The order of the low levels of Li₂H⁵⁺ (isosceles triangle with apex angle 90°, R = 0.6 bohr)

Two electrons move in the continuum around fixed nuclei: Li(1) and Li(2) are each a distance R from H, at an angle of 90°, where R = 0.6. In atomic units Ĥ = h₁ + h₂ + 1/r₁₂, with h = −∇²/2 − 3/r_Li(1) − 1/r_H − 3/r_Li(2). Energies omit the nuclear repulsion, 2·3/0.6 + 9/0.8485 ≈ 20.607. The point group is C2v, with Li(1) at (0, 0.42, −0.06), H at (0, 0, 0.36) and Li(2) at (0, −0.42, −0.06). Levels are numbered 1¹A₁, 2¹A₁, … in each sector. How much of their order can be proved?

Bounds are rounded outwards (lower ones down, upper ones up). Gaps come from the printed numbers.

The states of h below −1.15 are counted by the eigenvalues above 1 of its Birman–Schwinger kernel. Expanding that in 1950 Sturmians, with a bound on the rest, shows that eigenvalue number 31 is at most 0.963, so there are only 30: 13×a₁ + 7×b₂ + 7×b₁ + 3×a₂. Gaussian orbitals |i⟩ approximate those, and 3×a₁ + 2×b₂ + a₂ + b₁ more allow for correlation. Bounds on their residuals prove h ≥ Σ eᵢ|i⟩⟨i| − 1.15(1 − P), where P projects on all 37. These are the main ones used below, with their radius about the centre of charge, their mean inverse distance from each kind of centre (which shows where they sit) and their e:

orbital | √⟨r²⟩ | ⟨1/r_Li(1)⟩ | ⟨1/r_H⟩ | e
1a₁ | 0.555 | 2.27 | 1.98 | −10.737
1b₂ | 0.714 | 2.28 | 1.45 | −7.664
2a₁ | 0.958 | 1.22 | 1.62 | −5.073
1b₁ | 1.02 | 1.15 | 1.16 | −4.744
3a₁ | 1.5 | 0.92 | 0.90 | −3.871
4a₁ | 1.4 | 1.00 | 0.92 | −3.071
2b₂ | 1.8 | 0.83 | 0.72 | −2.969
3b₂ | 1.6 | 0.80 | 0.78 | −2.795
1a₂ | 1.6 | 0.80 | 0.75 | −2.760

Without repulsion a configuration has its bare energy, the sum of its e. A state with an electron outside P is only known to lie above −10.737 − 1.15 = −11.887, a ceiling on every bound from these orbitals. Bazley's projection restores part of the repulsion: by Cauchy–Schwarz, 1/r₁₂ is at least the operator that is (Q r₁₂ Q)⁻¹ on a set Q of configurations and 0 elsewhere, so that replacement lowers every level. Here Q holds all 1369 products, and the true Ĥ in the same space gives upper bounds (28 s). Each gap is relative to the level's distance below the one-electron ion at −10.732.

level | leading configuration (uncertified) | its bare energy | lower | upper | gap
1¹A₁ | (1a₁)² 98% | −10.737 − 10.737 = −21.474 | −19.837 | −19.732 | 1.2%
1³B₂ | 1a₁ 1b₂ over 99% | −10.737 − 7.664 = −18.401 | −17.304 | −17.277 | 0.41%
1¹B₂ | 1a₁ 1b₂ 98% | −10.737 − 7.664 = −18.401 | −16.586 | −16.406 | 3.2%
1³A₁ | 1a₁ 2a₁ 99% | −10.737 − 5.073 = −15.810 | −14.803 | −14.770 | 0.82%
2¹A₁ | 1a₁ 2a₁ 96% | −10.737 − 5.073 = −15.810 | −14.611 | −14.520 | 2.4%
1³B₁ | 1a₁ 1b₁ 99% | −10.737 − 4.744 = −15.481 | −14.513 | −14.483 | 0.80%
1¹B₁ | 1a₁ 1b₁ 97% | −10.737 − 4.744 = −15.481 | −14.362 | −14.285 | 2.2%
3¹A₁ | (1b₂)² 86% | −7.664 − 7.664 = −15.328 | −13.950 | −13.838 | 3.6%
2³A₁ | 1a₁ 3a₁ 98% | −10.737 − 3.871 = −14.608 | −13.854 | −13.839 | 0.48%
4¹A₁ | 1a₁ 3a₁ 90% | −10.737 − 3.871 = −14.608 | −13.757 | −13.704 | 1.8%
2³B₂ | 1a₁ 2b₂ 96% | −10.737 − 2.969 = −13.706 | −13.068 | −13.045 | 0.99%
3³A₁ | 1a₁ 4a₁ 96% | −10.737 − 3.071 = −13.808 | −13.022 | −12.977 | 2.0%
2¹B₂ | 1a₁ 2b₂ 94% | −10.737 − 2.969 = −13.706 | −13.022 | −12.974 | 2.1%
5¹A₁ | 1a₁ 4a₁ 87% | −10.737 − 3.071 = −13.808 | −12.959 | −12.868 | 4.3%
3³B₂ | 1a₁ 3b₂ 94% | −10.737 − 2.795 = −13.532 | −12.840 | −12.807 | 1.6%
3¹B₂ | 1a₁ 3b₂ 94% | −10.737 − 2.795 = −13.532 | −12.834 | −12.796 | 1.8%
1³A₂ | 1a₁ 1a₂ 96% | −10.737 − 2.760 = −13.497 | −12.810 | −12.777 | 1.6%
1¹A₂ | 1a₁ 1a₂ 95% | −10.737 − 2.760 = −13.497 | −12.804 | −12.767 | 1.8%

The same calculation puts every other level at −12.670 or above, so exactly 10·1 + 8·3 = 34 states lie lower, counting each level's spin and spatial degeneracy. The proved order is 1¹A₁ < 1³B₂ < 1¹B₂ < 1³A₁ < 2¹A₁ < 1³B₁ < 1¹B₁ < {3¹A₁, 2³A₁} < 4¹A₁ < 2³B₂ < {3³A₁, 2¹B₂} < 5¹A₁ < {3³B₂, 3¹B₂, 1³A₂, 1¹A₂}, with chains of overlapping enclosures in braces. Within braces, 3³B₂ lies below 1¹A₂. Repulsion puts 2¹B₂ below 5¹A₁, although 1a₁ 2b₂ starts 0.102 above 1a₁ 4a₁.

Separate Temple–Lehmann bounds with correlated Gaussians narrow 1¹A₁ to [−19.73850411, −19.73849480], 1³B₂ to [−17.2789009, −17.2788862], 1¹B₂ to [−16.4205747, −16.4205451], 2¹A₁ to [−14.5337, −14.5309], 3¹A₁ to [−13.8514, −13.8473] and 4¹A₁ to [−13.7155, −13.7114].

Where one configuration makes up at least half of both a triplet and a singlet of the same symmetry, the best of these enclosures test Hund's rule. The means are those of the pure configuration in each spin:

configuration | levels | ⟨r₁₂⟩ | ⟨1/r₁₂⟩ | singlet − triplet | lower level
1a₁ 1b₂ | 1³B₂, 1¹B₂ | 1.00, 0.642 | 1.13, 2.11 | [0.8583115, 0.8583558] | triplet
1a₁ 2a₁ | 1³A₁, 2¹A₁ | 1.10, 0.947 | 1.06, 1.38 | [0.2363, 0.2721] | triplet
1a₁ 1b₁ | 1³B₁, 1¹B₁ | 1.14, 1.01 | 1.02, 1.28 | [0.121, 0.228] | triplet
1a₁ 3a₁ | 2³A₁, 4¹A₁ | 1.46, 1.43 | 0.792, 0.954 | [0.1235, 0.1426] | triplet
1a₁ 2b₂ | 2³B₂, 2¹B₂ | 1.74, 1.73 | 0.686, 0.773 | [0.023, 0.094] | triplet
1a₁ 4a₁ | 3³A₁, 5¹A₁ | 1.38, 1.37 | 0.872, 0.971 | [0.018, 0.154] | triplet
1a₁ 3b₂ | 3³B₂, 3¹B₂ | 1.58, 1.57 | 0.757, 0.805 | [−0.027, 0.044] | undecided
1a₁ 1a₂ | 1³A₂, 1¹A₂ | 1.57, 1.56 | 0.756, 0.796 | [−0.027, 0.043] | undecided